Raising a lower bound with T1 and T2 operators, a few at a time: 5 electrons in 6 orbitals of Ni(CO)₂⁺ with its C4–O5 bond stretched to 1.60 Å

Ni(CO)₂⁺, bent to 120°, with its C4–O5 bond stretched from 1.15 to 1.60 Å. It lies in the xy plane. We keep 5 electrons in 6 localized ROHF/def2-SVP orbitals of the doublet, and freeze the other 50. Filled in the mean field: 1 = s(C4), 2 = σ(C4–O5). Half filled: 3 = d(Ni). Empty: 4 = πz*(C4–O5), 5 = π*(C4–O5), 6 = σ*(C4–O5).

Let a_p and b_p remove an up and a down electron from orbital p, and E_pq = a_p†a_q + b_p†b_q. Then H = Σ h_pq E_pq + ½ Σ (pq|rs) (E_pq E_rs − δ_qr E_ps) is defined by these rounded integrals, with h_pq = h_qp and (pq|rs) = (qp|rs) = (rs|pq). Any others are set to zero. That can drop small repulsion integrals. With that and the rounding, this H is only a model of the active space. Energies are in millihartree.
h11 = −2770, h22 = −2680, h33 = −2015, h44 = −2332, h55 = −2338, h66 = −1996, h12 = −104, h13 = 11, h15 = −3, h16 = 5, h23 = −5, h25 = −2, h26 = −217, h35 = 23, h36 = −2, h56 = −22
(11|11) = 633, (11|22) = 393, (11|33) = 354, (11|44) = 499, (11|55) = 506, (11|66) = 407, (22|22) = 696, (22|33) = 207, (22|44) = 485, (22|55) = 473, (22|66) = 646, (33|33) = 982, (33|44) = 276, (33|55) = 301, (33|66) = 217, (44|44) = 527, (44|55) = 480, (44|66) = 490, (55|55) = 526, (55|66) = 476, (66|66) = 648
(12|12) = 17, (13|13) = 2, (14|14) = 76, (15|15) = 75, (16|16) = 32, (24|24) = 21, (25|25) = 22, (26|26) = 195, (35|35) = 4, (45|45) = 23, (46|46) = 30, (56|56) = 30
(11|12) = −20, (11|13) = −4, (11|15) = 5, (11|16) = −48, (11|23) = 2, (11|25) = −2, (11|26) = 116, (11|35) = −5, (11|56) = 12, (22|12) = 33, (22|16) = 50, (22|25) = 6, (22|26) = −38, (22|35) = −8, (22|56) = −9, (33|12) = −26, (33|13) = −5, (33|15) = −4, (33|16) = −42, (33|23) = 3, (33|26) = 44, (33|35) = 23, (33|56) = 10, (44|12) = 16, (44|16) = 11, (44|26) = 57, (44|35) = −6, (44|56) = 2, (55|12) = 15, (55|13) = −3, (55|15) = −5, (55|16) = 9, (55|25) = −3, (55|26) = 70, (55|35) = −7, (55|56) = 2, (66|12) = 21, (66|15) = 2, (66|16) = 39, (66|25) = 7, (66|26) = −59, (66|35) = −8, (66|56) = −9
(12|16) = 21, (12|26) = 16, (13|15) = −4, (14|24) = 19, (14|45) = −2, (14|46) = 22, (15|16) = 4, (15|25) = 20, (15|56) = 23, (16|25) = 2, (16|26) = −8, (24|46) = 15, (25|26) = −5, (25|56) = 16, (26|56) = 14

E₀ is the lowest energy of this finite-basis H for 5 electrons with total spin 1/2. ⟨H⟩ is linear in the moments γ_pq = ⟨E_pq⟩ and Γ(pq|rs) = ⟨E_pq E_rs⟩ − δ_qr γ_ps, the spin-free one- and two-electron reduced density matrices (RDMs). As H is real, we can take the state to be real, with γ_pq = γ_qp and Γ(pq|rs) = Γ(rs|pq) = Γ(qp|sr). Minimizing ⟨H⟩ over all values of the moments that meet a chosen set of necessary conditions is a semidefinite program, and gives a lower bound (the variational 2-RDM method, or bootstrap).

Our operators are the excitations E_pq, the triplet excitations M_pq = √6 b_p†a_q, the singlet pairs S_pq = b_q a_p + b_p a_q, the triplet pairs T_pq = √6 a_q a_p, the hole pairs S† and T†, and c_p = √2 a_p and c†. The square roots only clear fractions. Averaging a state over all directions of its spin leaves γ and Γ unchanged, so we always do so, for trial states too. Then γ and Γ determine the averages of our operators' products, through ⟨a_p†a_q⟩ = γ_pq/2, ⟨a_p†b_r†b_s a_q⟩ = [2Γ(pq|rs) + Γ(ps|rq)]/6 and ⟨a_p†a_r†a_s a_q⟩ = [Γ(pq|rs) − Γ(ps|rq)]/6, and the same with a and b exchanged.

The N-representability conditions that we impose are:
- Sum rules, two for the number of electrons and one for the total spin: Σ γ_pp = 5, Σ_r Γ(pq|rr) = 4γ_pq and Σ Γ(pq|qp) = −4.
- The square O†O has ⟨O†O⟩ ≥ 0 for every real combination O of the operators in a chosen basis, so that their moment matrix ⟨A†B⟩ is positive semidefinite. It has a block for each type of operator, and the constant 1 counts as type E. Complete blocks give the P (S, T), Q (S†, T†) and G (E, M) conditions.

For a cubic operator O, the three-body terms cancel in the anticommutator {O†, O} = O†O + OO†, which we take as its square. So ⟨{O†, O}⟩ ≥ 0 is one more condition on the same moments (Erdahl). Cubic operators in the basis get blocks of their own, with entries ⟨{A†, B}⟩. The blocks Ec and Ma hold the products E_pq c_r (spin 1/2) and M_pq a_r (spin 3/2), and if complete they give the T2 condition. Sc and Ta hold S_pq c_r (spin 1/2) and T_pq a_r (spin 3/2), and give T1. Not all are independent, as S_pq c_r + S_qr c_p + S_rp c_q = 0.

This H is small enough to diagonalize, so we do that first. To make a trial state, we take the main kets of the exact lowest state, and optimize and round their amplitudes. This trial state, which we don't normalize, gives an upper bound. In its kets, pq creates the singlet pair a_p†b_q† + a_q†b_p†, pp creates a_p†b_p†, and a lone p creates a_p†.
ψ = 1000|11 22 3⟩ − 142|11 66 3⟩ − 73|22 44 3⟩ − 73|22 55 3⟩ − 18|12 66 3⟩ + 16|12 44 3⟩ + 16|12 55 3⟩ − 15|22 66 3⟩ − 12|11 55 3⟩ − 11|11 44 3⟩ + 11|44 66 3⟩ + 11|55 66 3⟩ + 9|16 22 3⟩ + 4|11 56 3⟩ − 4|16 55 3⟩ − 4|22 33 5⟩ − 4|22 56 3⟩ − 4|26 44 3⟩ − 3|16 44 3⟩ − 3|26 55 3⟩ − 2|16 25 3⟩
Its energy is U ≈ −8969.298, and its correlation energy, counted from its first ket, is 41. The orbitals hold 1.98, 1.96, 1.00, 0.01, 0.01 and 0.04 electrons. By the gap we mean U minus the lower bound, and by a gain or loss a rise or fall of the lower bound. We also use E₀ to judge our progress and decide when to stop.

We start with every linear and quadratic operator in the basis. The bound is then −8971.853.

At each step we look for single operators or small groups that would rule out the current minimizer, and shortlist them, mainly by cheap estimates that use ψ. We try each candidate by solving again, and keep the one that raises the bound most per operator. Those that we show or work through are picked afterwards: the winner, and a sample that favours large gains and violations. Choices are made before rounding, and ties or very near ties are broken arbitrarily. Gains, losses and computed bounds follow from the rounded gaps, so a very small gain or loss shows as zero. Moments, matrix entries, weights and other diagnostics are each rounded from unrounded values, so they can disagree in the last digits, or show as zero when small. Numbers are computed in floating point unless they are called proved. Proved bounds are rounded outwards, and the windows between them come from the printed numbers, as do percentages. By the minimizer we mean the optimal moments, taken near their analytic centre if they aren't unique.

If a square averages to −v at the minimizer, forcing it up to zero should raise the bound by about kv²/2, where k is its stiffness. A new operator often gains more than that, since it allows other squares too. One extra solve gives the stiffness of every square: 1/k = gᵀ(∇²Φ)⁻¹g, where g is the gradient of that average with respect to the independent moments, and Φ = −μ Σ log det is the interior-point solver's barrier, summed over the blocks and scalar inequalities, at the central path's point with μ = gap/200.

Step 1. The gap is 2.555. We try 27 candidates, and show 8.
add | lowest eigenvector of the enlarged matrix | eigenvalue −v | eigenvector's square in ψ | k | kv²/2 | gain
M11a2, M12a6, M21a2 | 0.6 M12a6 − 0.6 M21a2 − 0.5 M11a2 | −0.015 | 0.0004 | 10000 | 1.1 | 0.696
M11a6, M12a6, M21a6 | 0.9 M12a6 + 0.4 M11a6 + 0.2 M21a6 | −0.021 | 0.0010 | 4400 | 1.0 | 1.095
M12a6, M21a6 | M12a6 + 0.2 M21a6 | −0.015 | 0.0016 | 3100 | 0.35 | 0.480
M22a3 | M22a3 | −0.0041 | 0.0050 | 38 | <0.001 | 0.000
M61a6 | M61a6 | −0.0012 | 0.00033 | 25000 | 0.018 | 0.020
S13c5, S33c1, S33c2 | 0.8 S33c1 − 0.5 S33c2 − 0.3 S13c5 | −0.026 | 0.0014 | 470 | 0.16 | 0.250
S33c1 | S33c1 | −0.016 | 0 | 1000 | 0.13 | 0.144
T24a6 | T24a6 | −0.0041 | 0.0025 | 7500 | 0.063 | 0.072
We keep M11a6, M12a6 and M21a6.

The dual solution is a certificate: it writes ⟨H⟩ as the bound plus nonnegative terms, such as weighted squares. A term's slack is its value in ψ, so the slacks add up to the gap and show where the bound, or ψ, falls short. In a tight certificate, an operator's square can therefore have a large weight only if the operator nearly annihilates ψ. A certificate's split into squares isn't unique, so squares that we quote in different places can come from different splits.

Step 2. The gap is 1.460. We try 30 candidates, and show 9.
Slack in each block or other part of the certificate, leaving out any that rounds to zero: E 0.68, M 0.22, S 0.16, S† 0.21, T 0.08, Ma 0.11.
Terms with most slack, taking at most one from each block: the square of E26 + 0.37 E11 + 0.26 E55 − 0.77 + … with weight 304 has 0.28; the square of S11† + 0.57 S12† + 0.32 S22† − 0.1 S16† + … with weight 124 has 0.18.
For A = M11a2 and B = M12a6,
⟨{A†, A}⟩ = 3γ11 − 3Γ(11|11) − Γ(11|22) − 2Γ(12|21) = 0.004
⟨{A†, B}⟩ = 3Γ(11|16) + Γ(12|26) − Γ(16|22) = 0.0110, ⟨{B†, B}⟩ = 3γ11 − 2Γ(11|22) − 2Γ(11|66) − Γ(12|21) − Γ(16|61) + Γ(22|66) − Γ(26|62) = 0.005
So O = A − 0.9B has ⟨{O†, O}⟩ = −0.012, against 0.0009 in ψ.
Adding M11a2 would give the enlarged matrix the lowest eigenvalue −0.0078, whose eigenvector's square has stiffness 4600, which suggests a gain of 0.14. It gains 0.183.
Other candidates:
add | eigenvector | −v | in ψ | k | kv²/2 | gain
E32c6 | E32c6 | −0.0041 | 0.0029 | 17 | <0.001 | 0.000
M22a5 | 0.9 M12a6 − 0.3 M22a5 + 0.3 M11a6 + 0.2 M21a6 | −0.00080 | 0.0013 | 20000 | 0.006 | 0.019
M32a6 | 0.9 M32a6 + 0.3 M12a6 − 0.3 M11a6 + … | −0.0049 | 0.0036 | 180 | 0.002 | 0.003
M61a2 | 0.8 M21a6 + 0.6 M12a6 + 0.1 M11a6 − 0.1 M61a2 | −0.011 | 0.027 | 500 | 0.030 | 0.131
M62a6 | 0.7 M62a6 − 0.7 M12a6 + 0.1 M11a6 − 0.08 M21a6 | −0.0053 | 0.00089 | 4100 | 0.058 | 0.065
M63a6 | M63a6 + 0.07 M11a6 + … | −0.021 | 0.0011 | 22 | 0.005 | 0.001
S33c1 | S33c1 | −0.0031 | 0 | 1500 | 0.007 | 0.008
T12a6, T13a6, T23a6 | 0.7 T12a6 − 0.6 T23a6 + 0.4 T13a6 | −0.013 | 0.0078 | 190 | 0.016 | 0.014
We keep M11a2, which takes two electrons from s(C4) and σ(C4–O5) and puts one into s(C4).

Step 3. The gap is 1.277. We try 30 candidates, and show 8.
(a) The minimizer has Γ(11|66) = 0.056 (0.080 in ψ) and Γ(11|23) = −0.023 (0.000 in ψ; coefficient 4 in ⟨H⟩, counting every term with this moment). For A = T23a6, B = T12a6 and C = T13a6,
⟨{A†, A}⟩ = 6 − 3γ22 − 3γ33 − 3γ66 + Γ(22|33) + Γ(22|66) − Γ(23|32) − Γ(26|62) + Γ(33|66) − Γ(36|63) = −0.003
⟨{A†, B}⟩ = 3γ13 + Γ(12|23) − Γ(13|22) − Γ(13|66) + Γ(16|63) = 0.001, ⟨{B†, B}⟩ = 6 − 3γ11 − 3γ22 − 3γ66 + Γ(11|22) + Γ(11|66) − Γ(12|21) − Γ(16|61) + Γ(22|66) − Γ(26|62) = 0.003
⟨{A†, C}⟩ = −3γ12 + Γ(12|33) + Γ(12|66) − Γ(13|32) − Γ(16|62) = 0.012, ⟨{B†, C}⟩ = −3γ23 + Γ(11|23) − Γ(12|31) + Γ(23|66) − Γ(26|63) = −0.020, ⟨{C†, C}⟩ = 6 − 3γ11 − 3γ33 − 3γ66 + Γ(11|33) + Γ(11|66) − Γ(13|31) − Γ(16|61) + Γ(33|66) − Γ(36|63) = 0.06
So O = A − 0.8B − 0.4C has ⟨{O†, O}⟩ = −0.015, against 0.0062 in ψ.
Adding T12a6, T13a6 and T23a6 would give eigenvalue −0.0083 and stiffness 240, so we expect 0.008. They gain 0.007, and separately they gain 0.000, 0.000 and 0.000.
(b) The minimizer has Γ(11|22) = 3.888 (3.872 in ψ) and Γ(16|61) = −0.028 (−0.039 in ψ; coefficient 32 in ⟨H⟩). For A = M21a6, B = M12a6 and C = M61a2,
⟨{A†, A}⟩ = 3γ22 − 2Γ(11|22) + Γ(11|66) − Γ(12|21) − Γ(16|61) − 2Γ(22|66) − Γ(26|62) = 0.117
⟨{A†, B}⟩ = −3Γ(12|12) = −0.024, ⟨{B†, B}⟩ = 3γ11 − 2Γ(11|22) − 2Γ(11|66) − Γ(12|21) − Γ(16|61) + Γ(22|66) − Γ(26|62) = 0.005
⟨{A†, C}⟩ = −3Γ(26|26) = 0.845, ⟨{B†, C}⟩ = 3Γ(16|16) = −0.09, ⟨{C†, C}⟩ = 3γ66 + Γ(11|22) − 2Γ(11|66) − Γ(12|21) − Γ(16|61) − 2Γ(22|66) − Γ(26|62) = 5.87
So O = A + 0.7B − 0.13C has ⟨{O†, O}⟩ = −0.018, against 0.047 in ψ.
Adding M61a2 would give eigenvalue −0.012 and stiffness 350, so we expect 0.025. It gains 0.133.
Gains from other candidates: M22a3 → 0.003; M31a5 → 0.002; M31a6 → 0.002; M42a4 → 0.018; M62a6 → 0.038; S33c1 and S33c6 → 0.051.
We keep M61a2, which takes two electrons from s(C4) and σ(C4–O5) and puts one into σ*(C4–O5). To see why M21a6 and M61a2 go together, note that M21a6|11 66 3⟩ = −M61a2|11 22 3⟩. These kets have amplitudes −142 and 1000 in ψ, so they cancel in M21a6 − 0.14 M61a2. Its square averages to 0.060 in ψ, against 0.18 for M21a6 alone. The new certificate has M61a2 in the square of M12a6 + 0.4 M11a6 + 0.31 M21a6 − 0.23 M11a2 − 0.019 M61a2, with weight 76, and its cross terms with M61a2 supply 2.0 of the coefficient 10 of γ16 in ⟨H⟩.

Step 4. The gap is 1.144. We try 31 candidates, and show 9.
The minimizer has Γ(16|61) = −0.031 (−0.039 in ψ; coefficient 32 in ⟨H⟩). For A = M12a6, B = M21a6, C = M61a2 and D = M51a2,
⟨{A†, A}⟩ = 3γ11 − 2Γ(11|22) − 2Γ(11|66) − Γ(12|21) − Γ(16|61) + Γ(22|66) − Γ(26|62) = 0.00410
⟨{A†, B}⟩ = −3Γ(12|12) = −0.02304, ⟨{B†, B}⟩ = 3γ22 − 2Γ(11|22) + Γ(11|66) − Γ(12|21) − Γ(16|61) − 2Γ(22|66) − Γ(26|62) = 0.1435
⟨{A†, C}⟩ = 3Γ(16|16) = −0.1230, ⟨{B†, C}⟩ = −3Γ(26|26) = 0.838, ⟨{C†, C}⟩ = 3γ66 + Γ(11|22) − 2Γ(11|66) − Γ(12|21) − Γ(16|61) − 2Γ(22|66) − Γ(26|62) = 5.85
⟨{A†, D}⟩ = 3Γ(15|16) = −0.050, ⟨{B†, D}⟩ = −3Γ(25|26) = −0.039, ⟨{C†, D}⟩ = 3γ56 − 2Γ(11|56) − Γ(15|61) − 2Γ(22|56) − Γ(25|62) = 0.00, ⟨{D†, D}⟩ = 3γ55 + Γ(11|22) − 2Γ(11|55) − Γ(12|21) − Γ(15|51) − 2Γ(22|55) − Γ(25|52) = 5.84
So O = A + 0.25B − 0.014C + 0.01D has ⟨{O†, O}⟩ = −0.00034, against 0.0010 in ψ.
Adding M51a2 would give eigenvalue −0.00057 and stiffness 81000, so we expect 0.013. It gains 0.028.
Other candidates:
add | eigenvector | −v | in ψ | k | kv²/2 | gain
E36c2 | E36c2 | −0.0051 | 0.0029 | 27 | <0.001 | 0.000
M11a3 | 0.8 M12a6 − 0.5 M11a3 + 0.2 M21a6 − 0.2 M11a2 + … | −0.0035 | 0.0021 | 200 | 0.001 | 0.001
M22a3 | M22a3 + 0.3 M12a6 + 0.07 M21a6 − 0.04 M11a2 + … | −0.019 | 0.0047 | 19 | 0.003 | 0.004
M32a6 | 0.9 M32a6 + 0.4 M12a6 − 0.2 M11a2 − 0.09 M21a6 + … | −0.0063 | 0.0045 | 190 | 0.004 | 0.005
M61a6 | 0.8 M61a6 − 0.4 M11a6 − 0.3 M21a6 − 0.2 M11a2 + … | −0.0039 | 0.0022 | 5000 | 0.038 | 0.053
M62a6 | 0.7 M12a6 − 0.7 M62a6 + 0.09 M21a6 − 0.09 M11a6 + … | −0.0037 | 0.00039 | 5300 | 0.036 | 0.036
S33c1 | S33c1 | −0.0046 | 0 | 1500 | 0.016 | 0.017
S33c1, S33c2 | 0.8 S33c1 − 0.6 S33c2 | −0.010 | <0.0001 | 1100 | 0.055 | 0.062
We keep M61a6, which takes two electrons from s(C4) and σ*(C4–O5) and puts one into σ*(C4–O5).

Step 5. The gap is 1.091. We try 30 candidates, and show 10.
Slack by part: E 0.45, M 0.16, S 0.14, S† 0.21, T 0.02, Ma 0.11.
Terms with most slack: the square of E22 + 0.98 E66 + 0.75 E44 − 3.25 + … with weight 323 has 0.20; the square of S11† + 0.65 S12† + 0.32 S22† + 0.14 S26† + … with weight 121 has 0.19; the square of M12a6 − 0.55 M61a6 + 0.51 M11a6 + 0.46 M21a6 + … with weight 37 has 0.09.
The minimizer has Γ(23|32) = −0.956 (−0.979 in ψ; coefficient 0 in ⟨H⟩). For A = M22a3,
⟨{A†, A}⟩ = 3γ22 − 3Γ(22|22) − Γ(22|33) − 2Γ(23|32) = −0.039
So O = A has ⟨{O†, O}⟩ = −0.039, against 0.0050 in ψ.
Adding M22a3 would give eigenvalue −0.040 and stiffness 13, so we expect 0.010. It gains 0.006.
Other candidates:
add | eigenvector | −v | in ψ | k | kv²/2 | gain
E36c2 | E36c2 | −0.016 | 0.0029 | 25 | 0.003 | 0.001
M12a5 | 0.8 M12a6 + 0.4 M11a6 + 0.3 M21a6 − 0.1 M12a5 + … | −0.0016 | 0.0014 | 19000 | 0.024 | 0.057
M21a2 | 0.7 M21a2 + 0.6 M11a2 − 0.4 M61a6 − 0.2 M12a6 + … | −0.0032 | 0.0015 | 2700 | 0.014 | 0.058
M62a6 | 0.7 M12a6 − 0.6 M62a6 − 0.3 M11a2 + 0.2 M61a6 + … | −0.0021 | 0.00027 | 11000 | 0.024 | 0.039
S26c3, S36c2 | 0.8 S36c2 − 0.6 S26c3 | −0.036 | 0.0044 | 8.5 | 0.006 | 0.002
S33c1 | S33c1 | −0.0055 | 0 | 1400 | 0.021 | 0.024
S33c1, S33c2 | 0.8 S33c1 − 0.5 S33c2 | −0.011 | <0.0001 | 1100 | 0.067 | 0.075
T12a6, T13a6, T23a6 | 0.9 T23a6 − 0.4 T12a6 − 0.2 T13a6 | −0.012 | 0.0016 | 170 | 0.012 | 0.006
T23a6 | T23a6 | −0.0072 | 0.0043 | 140 | 0.004 | 0.002
We keep M21a2, which takes two electrons from s(C4) and σ(C4–O5) and puts one into σ(C4–O5). The new certificate has M21a2 in the square of M61a6 + 0.98 M12a6 − 0.6 M11a2 − 0.56 M21a2 + 0.29 M11a6 + …, with weight 19, and its cross terms with M21a2 supply 13 of the coefficient 32 of Γ(12|26) in ⟨H⟩.

Step 6. The gap is 1.033. We try 29 candidates, and show 10.
The minimizer has Γ(16|61) = −0.035 (−0.039 in ψ; coefficient 32 in ⟨H⟩). For A = M12a6, B = M21a6, C = M12a5 and D = M61a2,
⟨{A†, A}⟩ = 3γ11 − 2Γ(11|22) − 2Γ(11|66) − Γ(12|21) − Γ(16|61) + Γ(22|66) − Γ(26|62) = 0.00488
⟨{A†, B}⟩ = −3Γ(12|12) = −0.0258, ⟨{B†, B}⟩ = 3γ22 − 2Γ(11|22) + Γ(11|66) − Γ(12|21) − Γ(16|61) − 2Γ(22|66) − Γ(26|62) = 0.160
⟨{A†, C}⟩ = −2Γ(11|56) − Γ(15|61) + Γ(22|56) − Γ(25|62) = 0.0125, ⟨{B†, C}⟩ = 0, ⟨{C†, C}⟩ = 3γ11 − 2Γ(11|22) − 2Γ(11|55) − Γ(12|21) − Γ(15|51) + Γ(22|55) − Γ(25|52) = 0.132
⟨{A†, D}⟩ = 3Γ(16|16) = −0.114, ⟨{B†, D}⟩ = −3Γ(26|26) = 0.837, ⟨{C†, D}⟩ = 3Γ(15|16) = −0.06, ⟨{D†, D}⟩ = 3γ66 + Γ(11|22) − 2Γ(11|66) − Γ(12|21) − Γ(16|61) − 2Γ(22|66) − Γ(26|62) = 5.83
So O = A + 0.25B − 0.1C − 0.02D has ⟨{O†, O}⟩ = −0.00092, against 0.0011 in ψ.
Adding M12a5 would give eigenvalue −0.0014 and stiffness 21000, so we expect 0.021. It gains 0.051.
Other candidates:
add | eigenvector | −v | in ψ | k | kv²/2 | gain
E43c3 | E43c3 | −0.00049 | 0.000031 | 30000 | 0.004 | 0.004
M13a6 | 0.8 M12a6 − 0.3 M61a6 + 0.3 M21a6 − 0.009 M13a6 + … | −0.00024 | 0.0013 | 140000 | 0.004 | 0.010
M22a3 | M22a3 + 0.2 M12a6 + 0.08 M21a2 + 0.03 M21a6 + … | −0.031 | 0.0048 | 13 | 0.006 | 0.003
M22a5 | 0.8 M12a6 + 0.3 M21a6 + 0.3 M11a6 − 0.3 M22a5 + … | −0.00090 | 0.0011 | 27000 | 0.011 | 0.030
M51a6 | 0.9 M61a6 − 0.3 M21a6 − 0.2 M21a2 − 0.07 M51a6 + … | −0.00064 | 0.0018 | 59000 | 0.012 | 0.021
S26c3, S36c2 | 0.8 S36c2 − 0.6 S26c3 | −0.029 | 0.0044 | 7.5 | 0.003 | 0.000
S33c1 | S33c1 | −0.0059 | 0 | 1600 | 0.028 | 0.031
T12a6, T13a6, T23a6 | 0.9 T23a6 − 0.3 T12a6 − 0.2 T13a6 | −0.0077 | 0.0014 | 180 | 0.005 | 0.003
T13a6, T23a6 | T23a6 − 0.2 T13a6 | −0.0069 | 0.0015 | 160 | 0.004 | 0.001
We keep M12a5, which takes two electrons from σ(C4–O5) and π*(C4–O5) and puts one into s(C4). Since M12a5 takes an electron from the nearly empty π*(C4–O5), and its adjoint puts an electron into the nearly full σ(C4–O5), both nearly annihilate ψ, and its square averages to only 0.15 there. The new certificate has M12a5 in the square of M12a6 + 0.37 M11a6 + 0.36 M21a6 − 0.05 M12a5 + …, with weight 65, and its cross terms with M12a5 supply 13 of the coefficient 24 of Γ(11|56) in ⟨H⟩.

Step 7. The gap is 0.982. We try 31 candidates, and show 5.
Gains from some candidates: E36c2 → 0.000; M22a3 → 0.003; M62a6 → 0.032; S33c1 → 0.025; S33c1 and S33c2 → 0.073.
A larger group can help where its members can't. So when progress is slow, we may also add many of a block's operators at once, and repeatedly drop those that the certificate needs least. Of the groups along the way that are small enough for one step (never over 14) and keep over 15% of the gain that the pruning starts with, we take the one that gains most per operator. Blocks that are hardly violated or lack fewer than four operators are left out. A dash means that the operators added gain too little to be worth pruning, or that pruning left no such group. In blocks Ec, Ma and Sc the pruning starts from only 64 of the missing operators.
block | lowest eigenvalue if complete | missing operators | gain from all | group left by pruning | its gain | per operator
Ec | −0.031 | 216 | 0.914 | E11c1, E11c2, E12c1, E12c6, E14c4, E15c5, E16c1, E16c2, E22c6, E26c1, E33c1, E33c6, E62c1, E62c2 | 0.286 | 0.020
Ma | −0.037 | 82 | 0.441 | M44a6, M55a6, M62a6 | 0.085 | 0.028
Sc | −0.043 | 90 | 0.653 | S33c1, S33c2, S33c6 | 0.150 | 0.050
Ta | −0.0091 | 20 | 0.005 | – | – | –
We keep S33c1, S33c2 and S33c6.

Step 8. The gap is 0.832. We try 30 candidates, and show 9.
The minimizer has γ16 = 0.0182 (0.0169 in ψ; coefficient 10 in ⟨H⟩). For A = M62a6, B = M12a6 and C = M11a2,
⟨{A†, A}⟩ = 3γ66 − Γ(22|66) − 2Γ(26|62) − 3Γ(66|66) = 0.0012
⟨{A†, B}⟩ = 3γ16 − Γ(12|26) − 2Γ(16|22) − 3Γ(16|66) = 0.0037, ⟨{B†, B}⟩ = 3γ11 − 2Γ(11|22) − 2Γ(11|66) − Γ(12|21) − Γ(16|61) + Γ(22|66) − Γ(26|62) = 0.0055
⟨{A†, C}⟩ = Γ(11|66) + 2Γ(16|61) = −0.0003, ⟨{B†, C}⟩ = 3Γ(11|16) + Γ(12|26) − Γ(16|22) = 0.0029, ⟨{C†, C}⟩ = 3γ11 − 3Γ(11|11) − Γ(11|22) − 2Γ(12|21) = 0.004
So O = A − 0.7B + 0.4C has ⟨{O†, O}⟩ = −0.0025, against 0.00051 in ψ.
Adding M62a6 would give eigenvalue −0.0019 and stiffness 12000, so we expect 0.022. It gains 0.032.
Other candidates:
add | eigenvector | −v | in ψ | k | kv²/2 | gain
E36c2 | E36c2 | −0.0050 | 0.0029 | 21 | <0.001 | 0.000
M11a3 | 0.7 M12a6 − 0.5 M11a3 − 0.4 M21a2 − 0.3 M11a2 + … | −0.0038 | 0.0014 | 190 | 0.001 | 0.001
M13a6 | 0.8 M12a6 + 0.4 M11a6 + 0.3 M21a6 − 0.014 M13a6 + … | −0.00053 | 0.0012 | 72000 | 0.010 | 0.017
M22a3 | 0.9 M22a3 + 0.3 M12a6 − 0.2 M21a2 − 0.1 M11a2 + … | −0.018 | 0.0045 | 14 | 0.002 | 0.004
M41a4 | 0.8 M41a4 − 0.5 M11a6 − 0.2 M21a6 − 0.1 M12a6 + … | −0.0011 | 0.00008 | 7300 | 0.004 | 0.008
S33c5 | 0.9 S33c5 + 0.3 S33c6 − 0.2 S33c2 + 0.04 S33c1 | −0.0031 | 0.00006 | 2300 | 0.011 | 0.011
S36c2 | 0.8 S36c2 − 0.5 S33c1 − 0.09 S33c2 + … | −0.0093 | 0.0021 | 32 | 0.001 | 0.000
T12a6, T13a6, T23a6 | 0.8 T23a6 − 0.6 T12a6 − 0.2 T13a6 | −0.0067 | 0.0016 | 230 | 0.005 | 0.004
We keep M62a6, which takes two electrons from σ(C4–O5) and σ*(C4–O5) and puts one into σ*(C4–O5). The new certificate has M62a6 in the square of M12a6 − 0.88 M62a6 − 0.57 M11a2 − 0.2 M21a2 + …, with weight 16, and its cross terms with M62a6 supply 57 of the coefficient 100 of Γ(16|22) in ⟨H⟩.

Step 9. The gap is 0.800. We try 30 candidates, and show 13.
(a) The minimizer has Γ(12|33) = 0.0020 (0.0003 in ψ; coefficient −52 in ⟨H⟩). For A = S33c1, B = S33c2 and C = S23c1,
⟨{A†, A}⟩ = 8 − 4γ11 − 8γ33 + 4Γ(11|33) + 4Γ(33|33) = 0.0016
⟨{A†, B}⟩ = −4γ12 + 4Γ(12|33) = 0.0018, ⟨{B†, B}⟩ = 8 − 4γ22 − 8γ33 + 4Γ(22|33) + 4Γ(33|33) = 0.0020
⟨{A†, C}⟩ = −4γ23 + 2Γ(11|23) + 4Γ(23|33) = −0.051, ⟨{B†, C}⟩ = 2γ13 + 2Γ(12|23) − 2Γ(13|33) = 0.021, ⟨{C†, C}⟩ = 4 − 2γ11 − 2γ22 − 2γ33 + Γ(11|22) + Γ(11|33) + 2Γ(22|33) + 2Γ(23|32) = 1.97
So O = A − 0.7B + 0.03C has ⟨{O†, O}⟩ = −0.0021, against 0.0018 in ψ.
Adding S23c1 would give eigenvalue −0.0014 and stiffness 12000, so we expect 0.012. It gains 0.016.
(b) The minimizer has Γ(12|53) = 0.004 (0.000 in ψ; coefficient 0 in ⟨H⟩). For A = S33c2 and B = S35c1,
⟨{A†, A}⟩ = 8 − 4γ22 − 8γ33 + 4Γ(22|33) + 4Γ(33|33) = 0.0020
⟨{A†, B}⟩ = 2Γ(12|53) = 0.0073, ⟨{B†, B}⟩ = 4 − 2γ11 − 2γ33 − 2γ55 + Γ(11|33) + Γ(11|55) + 2Γ(33|55) + 2Γ(35|53) = 0.012
So O = A − 0.5B has ⟨{O†, O}⟩ = −0.0023, against 0.0032 in ψ.
Adding S35c1 would give eigenvalue −0.0035 and stiffness 220, so we expect 0.001. It gains 0.004.
(c) The minimizer has Γ(16|61) = −0.036 (−0.039 in ψ; coefficient 32 in ⟨H⟩) and Γ(55|66) = 0.008 (0.001 in ψ). For A = M61a6, B = M55a6 and C = M11a6,
⟨{A†, A}⟩ = 3γ66 − Γ(11|66) − 2Γ(16|61) − 3Γ(66|66) = 0.0020
⟨{A†, B}⟩ = −2Γ(15|56) − Γ(16|55) = 0.00213, ⟨{B†, B}⟩ = 3γ55 − 3Γ(55|55) − Γ(55|66) − 2Γ(56|65) = 0.0016
⟨{A†, C}⟩ = 3γ16 − 3Γ(11|16) − 3Γ(16|66) = −0.0024, ⟨{B†, C}⟩ = −Γ(11|55) − 2Γ(15|51) = 0.0002, ⟨{C†, C}⟩ = 3γ11 − 3Γ(11|11) − Γ(11|66) − 2Γ(16|61) = 0.007
So O = A − 0.9B + 0.3C has ⟨{O†, O}⟩ = −0.0015, against 0.00045 in ψ.
Adding M55a6 would give eigenvalue −0.0016 and stiffness 10000, so we expect 0.013. It gains 0.028.
Gains from other candidates: E23c3 → 0.004; M21a3 → 0.012; M22a3 → 0.004; M42a4 → 0.011; M44a6 → 0.015; M51a5 → 0.024; S13c2 → 0.010; S13c5 → 0.008; S36c2 → 0.001; T12a6, T13a6 and T23a6 → 0.005.
We keep M55a6, which takes two electrons from π*(C4–O5) and σ*(C4–O5) and puts one into π*(C4–O5).

Step 10. The gap is 0.772. We try 36 candidates, and show 10.
Terms with most slack: the square of S11† + 0.59 S12† + 0.33 S22† + 0.09 S55† + … with weight 127 has 0.15; the square of E26 − 0.89 E66 − 0.89 E22 + 2.36 + … with weight 151 has 0.13; the square of M61a6 − 0.94 M12a6 − 0.49 M21a6 − 0.44 M21a2 + … with weight 25 has 0.08.
add | eigenvector | −v | in ψ | k | kv²/2 | gain
E23c3 | E23c3 | −0.00017 | 0 | 120000 | 0.002 | 0.003
E36c2 | E36c2 | −0.0057 | 0.0029 | 17 | <0.001 | 0.000
M13a6 | 0.8 M12a6 + 0.5 M11a6 + 0.3 M21a6 − 0.013 M13a6 + … | −0.00051 | 0.00084 | 70000 | 0.009 | 0.014
M22a3 | M22a3 − 0.2 M21a2 + 0.2 M12a6 − 0.1 M11a2 + … | −0.021 | 0.0047 | 11 | 0.002 | 0.003
M44a6 | 0.7 M44a6 − 0.7 M61a6 − 0.2 M11a6 − 0.2 M62a6 + … | −0.0013 | 0.00051 | 12000 | 0.010 | 0.022
S13c6 | S33c6 − 0.3 S13c6 − 0.03 S33c2 + 0.03 S33c1 | −0.0053 | 0.0051 | 120 | 0.002 | 0.001
S23c1 | 0.8 S33c1 − 0.6 S33c2 + 0.08 S33c6 + 0.03 S23c1 | −0.0014 | 0.0014 | 11000 | 0.011 | 0.013
S26c3, S36c2 | 0.8 S36c2 − 0.6 S26c3 − 0.3 S33c1 − 0.09 S33c2 + … | −0.019 | 0.0041 | 6.9 | 0.001 | 0.000
S33c5 | S33c5 + 0.2 S33c6 − 0.2 S33c2 + 0.07 S33c1 | −0.0029 | 0.00006 | 2500 | 0.011 | 0.011
T12a6, T13a6, T23a6 | 0.9 T23a6 − 0.4 T12a6 − 0.2 T13a6 | −0.0072 | 0.0013 | 200 | 0.005 | 0.004
We keep M44a6, which takes two electrons from πz*(C4–O5) and σ*(C4–O5) and puts one into πz*(C4–O5).

Step 11. The gap is 0.750. We try 29 candidates, and show 5.
Slack by part: E 0.23, M 0.11, S 0.15, S† 0.17, Ma 0.09.
Gains from some candidates: E36c2 → 0.000; M15a6 → 0.015; M22a3 → 0.003; M32a6 → 0.006; S33c5 → 0.012.
We again add many operators at once and prune them. In blocks Ec, Ma and Sc the pruning starts from only 64 of the missing operators.
block | lowest eigenvalue if complete | missing operators | gain from all | group left by pruning | its gain | per operator
Ec | −0.022 | 216 | 0.682 | E12c6, E16c1, E21c6, E22c6, E33c6, E61c2, E61c6, E62c1, E62c2, E66c1 | 0.106 | 0.011
Ma | −0.029 | 79 | 0.352 | M11a3, M12a3, M13a6, M15a6, M21a3, M22a3, M31a6, M32a6, M43a5, M51a6, M52a6, M53a4, M62a5, M63a6 | 0.150 | 0.011
Sc | −0.028 | 87 | 0.455 | S11c5, S11c6, S12c5, S22c6, S44c5 | 0.108 | 0.022
Ta | −0.0089 | 20 | 0.007 | – | – | –
We keep S11c5, S11c6, S12c5, S22c6 and S44c5.

Step 12. The gap is 0.642. We try 30 candidates, and show 8.
add | eigenvector | −v | in ψ | k | kv²/2 | gain
M15a6 | 0.6 M12a6 − 0.6 M62a6 − 0.4 M61a6 + 0.009 M15a6 + … | −0.00047 | 0.00066 | 76000 | 0.008 | 0.016
M22a3 | 0.9 M22a3 + 0.3 M12a6 − 0.2 M11a2 − 0.1 M21a2 + … | −0.0089 | 0.0043 | 12 | <0.001 | 0.002
S22c1 | S22c6 − 0.2 S11c5 − 0.1 S11c6 − 0.011 S22c1 + … | −0.00086 | 0.00050 | 74000 | 0.027 | 0.024
S35c1 | 0.7 S33c2 − 0.6 S35c1 − 0.3 S33c1 + 0.1 S12c5 + … | −0.0074 | 0.0051 | 120 | 0.003 | 0.006
S36c2 | 0.7 S33c1 − 0.5 S36c2 − 0.3 S33c6 + 0.2 S12c5 + … | −0.0032 | 0.00093 | 84 | <0.001 | 0.004
S66c1 | S22c6 − 0.1 S11c6 − 0.1 S11c5 + 0.06 S66c1 + … | −0.00083 | 0.00034 | 69000 | 0.024 | 0.022
T12a6, T13a6, T23a6 | 0.9 T23a6 − 0.5 T12a6 − 0.2 T13a6 | −0.0069 | 0.0017 | 210 | 0.005 | 0.006
T13a6, T23a6 | T23a6 − 0.1 T13a6 | −0.0055 | 0.0015 | 160 | 0.002 | 0.002
We keep S22c1, which takes three electrons from s(C4) and σ(C4–O5).

Step 13. The gap is 0.618. We try 30 candidates, and show 8.
add | eigenvector | −v | in ψ | k | kv²/2 | gain
E43c3 | E43c3 | −0.00043 | 0.000031 | 33000 | 0.003 | 0.004
M15a6 | 0.6 M12a6 − 0.6 M62a6 − 0.4 M61a6 + 0.009 M15a6 + … | −0.00042 | 0.00062 | 90000 | 0.008 | 0.015
M63a6 | 0.9 M63a6 + 0.3 M55a6 − 0.2 M12a6 − 0.1 M61a6 + … | −0.0045 | 0.00088 | 21 | <0.001 | 0.001
S12c6 | 0.8 S12c6 − 0.5 S22c6 − 0.2 S12c5 − 0.06 S11c6 + … | −0.0031 | 0.00048 | 3400 | 0.016 | 0.023
S16c2 | 0.7 S22c6 + 0.6 S16c2 + 0.2 S12c5 − 0.1 S33c2 + … | −0.0011 | 0.00043 | 16000 | 0.010 | 0.019
S22c5 | 0.9 S22c6 + 0.3 S11c5 + 0.1 S12c5 − 0.08 S22c5 + … | −0.00063 | 0.00053 | 34000 | 0.007 | 0.012
S35c1 | 0.7 S33c2 − 0.6 S35c1 − 0.3 S33c1 + 0.1 S12c5 + … | −0.0075 | 0.0052 | 120 | 0.003 | 0.008
T12a6, T13a6, T23a6 | 0.8 T23a6 − 0.5 T12a6 − 0.2 T13a6 | −0.0069 | 0.0020 | 220 | 0.005 | 0.007
We keep S12c6, which takes three electrons from s(C4), σ(C4–O5) and σ*(C4–O5). Since S12c6 takes an electron from the nearly empty σ*(C4–O5), and its adjoint puts an electron into the nearly full s(C4), both nearly annihilate ψ, and its square averages to only 0.0067 there. The new certificate has S12c6 in the square of S12c6 − 0.97 S22c6 − 0.94 S33c1 − 0.39 S12c5 + …, with weight 7.2, and its cross terms with S12c6 supply −5.6 of the coefficient −18 of Γ(22|56) in ⟨H⟩.

In tables, O combines the new operators, and perhaps some already in the basis, so that its square has a negative average at the minimizer.

Steps 14 to 20, showing only what we keep:
step | gap | add | O | ⟨{O†, O}⟩ | in ψ | gain
14 | 0.595 | S13c5 | S33c6 + 0.5 S13c5 | −0.0047 | 0.0033 | 0.017
15 | 0.578 | M15a6 | M62a6 + 0.7 M11a2 − 0.7 M12a6 + 0.3 M21a2 − 0.01 M15a6 | −0.00053 | 0.00069 | 0.018
16 | 0.560 | M21a3 | M21a2 + 0.3 M21a3 | −0.0068 | 0.0084 | 0.018
17 | 0.542 | S33c5 | S33c5 | −0.0031 | 0.00006 | 0.016
18 | 0.526 | S13c2 | S33c5 + 0.02 S13c2 | −0.00065 | 0.00084 | 0.018
19 | 0.508 | S66c2 | S12c6 − 0.3 S66c2 − 0.16 S11c6 − 0.006 S22c1 | −0.00046 | 0.00063 | 0.013
20 | 0.495 | S35c6 | S22c6 + 0.5 S12c6 − 0.2 S11c6 + 0.04 S35c6 − 0.01 S22c1 | −0.0020 | 0.0039 | 0.014

Step 21. The gap is 0.481. We try 45 candidates, and show 4.
Gains from some candidates: M22a3 → 0.002; M32a6 → 0.002; S55c6 → 0.010; S56c2 → 0.008.
We again add many operators at once and prune them. In blocks Ec, Ma and Sc the pruning starts from only 64 of the missing operators.
block | lowest eigenvalue if complete | missing operators | gain from all | group left by pruning | its gain | per operator
Ec | −0.014 | 216 | 0.413 | – | – | –
Ma | −0.015 | 77 | 0.164 | M11a3, M11a5, M12a3, M13a6, M21a5, M22a3, M43a4, M51a2, M51a6, M53a5, M63a6, M65a6 | 0.050 | 0.0042
Sc | −0.013 | 75 | 0.197 | S16c2, S44c2, S55c2 | 0.038 | 0.013
Ta | −0.0066 | 20 | 0.002 | – | – | –
We keep S16c2, S44c2 and S55c2.

Steps 22 to 25, showing only what we keep:
step | gap | add | O | ⟨{O†, O}⟩ | in ψ | gain
22 | 0.443 | S55c6 | S12c6 − S16c2 − 0.2 S11c6 − 0.07 S44c2 − 0.07 S55c2 + 0.016 S55c6 | −0.00056 | 0.0016 | 0.015
23 | 0.428 | S44c6 | (no short one found with round coefficients and a sizeable violation) | – | – | 0.011
24 | 0.417 | S12c3 | S33c1 − 0.02 S12c3 − 0.02 S13c2 | −0.00035 | 0.00077 | 0.009
25 | 0.408 | S22c5 | S13c5 − 0.9 S11c5 + 0.6 S12c5 + 0.2 S22c5 − 0.06 S44c5 − 0.03 S35c6 | −0.0022 | 0.016 | 0.007

Step 26. The gap is 0.401. We try 37 candidates, and show 6.
Terms with most slack: the square of S11† + 0.53 S12† + 0.35 S22† − 0.15 S26† + … with weight 115 has 0.11; the square of E26 + 0.14 E62 + 0.11 E11 − 0.08 E22 + … with weight 284 has 0.07.
Gains from some candidates: E16c2, E32c6 and E36c2 → 0.001; M51a6 → 0.007; S26c3 → 0.006; S26c3 and S36c2 → 0.007; S56c2 → 0.007; T23a6 → 0.001.
We again add many operators at once and prune them. In blocks Ec, Ma and Sc the pruning starts from only 64 of the missing operators.
block | lowest eigenvalue if complete | missing operators | gain from all | group left by pruning | its gain | per operator
Ec | −0.012 | 216 | 0.333 | – | – | –
Ma | −0.024 | 77 | 0.105 | M11a3, M12a3, M13a6, M14a5, M22a3, M24a5, M43a4, M51a4, M51a5, M51a6, M52a4, M53a5, M62a5, M63a6 | 0.042 | 0.0030
Sc | −0.022 | 68 | 0.117 | S11c2, S11c3, S11c4, S12c4, S22c4, S33c4, S35c4, S55c4, S56c4, S66c1 | 0.068 | 0.0068
Ta | −0.0084 | 20 | 0.003 | – | – | –
We keep S11c2, S11c3, S11c4, S12c4, S22c4, S33c4, S35c4, S55c4, S56c4 and S66c1.

Steps 27 to 29, showing only what we keep:
step | gap | add | O | ⟨{O†, O}⟩ | in ψ | gain
27 | 0.333 | S16c3 | S33c1 − 0.4 S33c6 − 0.1 S16c3 | −0.00075 | 0.00062 | 0.010
28 | 0.323 | S56c2 | S22c6 − 0.9 S56c2 − 0.7 S12c6 + 0.4 S66c2 + 0.3 S12c5 | −0.0029 | 0.0016 | 0.007
29 | 0.316 | M51a6 | M61a6 + 0.6 M11a6 − 0.3 M55a6 − 0.2 M21a2 − 0.04 M51a6 + 0.014 M61a2 | −0.00019 | 0.00043 | 0.008

At steps 8, 12, 22 and 27 we also tried adding many operators at once and pruning them, but got no better small group. With 48 operators added, the bound is −8969.606 and the gap is 0.308. We stop here to keep the program small.

To judge what completing one block would gain, we can add up kv²/2 over the negative eigenvectors that it would have at the last minimizer:
block | lowest eigenvalue | Σ kv²/2 | gain
Ec | −0.014 | 0.10 | 0.240
Ma | −0.014 | 0.021 | 0.056
Sc | −0.010 | 0.011 | 0.031
Ta | −0.0094 | 0.003 | 0.001
Completing every cubic block would leave a gap of 0.067.

The sum-of-squares certificate for the conditions that we chose, rounded to rational numbers and verified in exact arithmetic, proves E₀ ≥ −8969.607. These are some of its main squares:
weight | operator | slack
146 | S66 − 0.18 S26 + 0.14 S22 − 0.06 S56 + … | 0.011
99 | E66 + 0.99 E22 + 0.85 E55 − 3.68 + … | 0.016
106 | S16c2 − 0.28 S22c6 + 0.1 S11c6 − 0.1 S12c6 + … | 0.021
62 | M11a6 + 0.63 M12a6 + 0.31 M21a6 − 0.16 M62a6 + … | 0.006
46 | S11c5 + 0.47 S12c5 + 0.19 S22c6 − 0.13 S12c6 + … | 0.020
42 | S11c4 + 0.5 S12c4 + 0.11 S33c4 + 0.08 S55c4 + … | 0.008
Note that (S11c4)†|22 55 3⟩ = (S55c4)†|11 22 3⟩. These kets have amplitudes −73 and 1000 in ψ, so they cancel in the adjoint of S11c4 + 0.073 S55c4. Its square averages to 0.0032 in ψ, against 0.045 for S11c4 alone.

With the trial state, we have proved −8969.607 ≤ E₀ ≤ −8969.297, a window of 0.310, or 0.76% of ψ's correlation energy. Our earlier diagonalization gave E₀ ≈ −8969.344, so the lower bound is off by 0.263 and the upper by 0.047.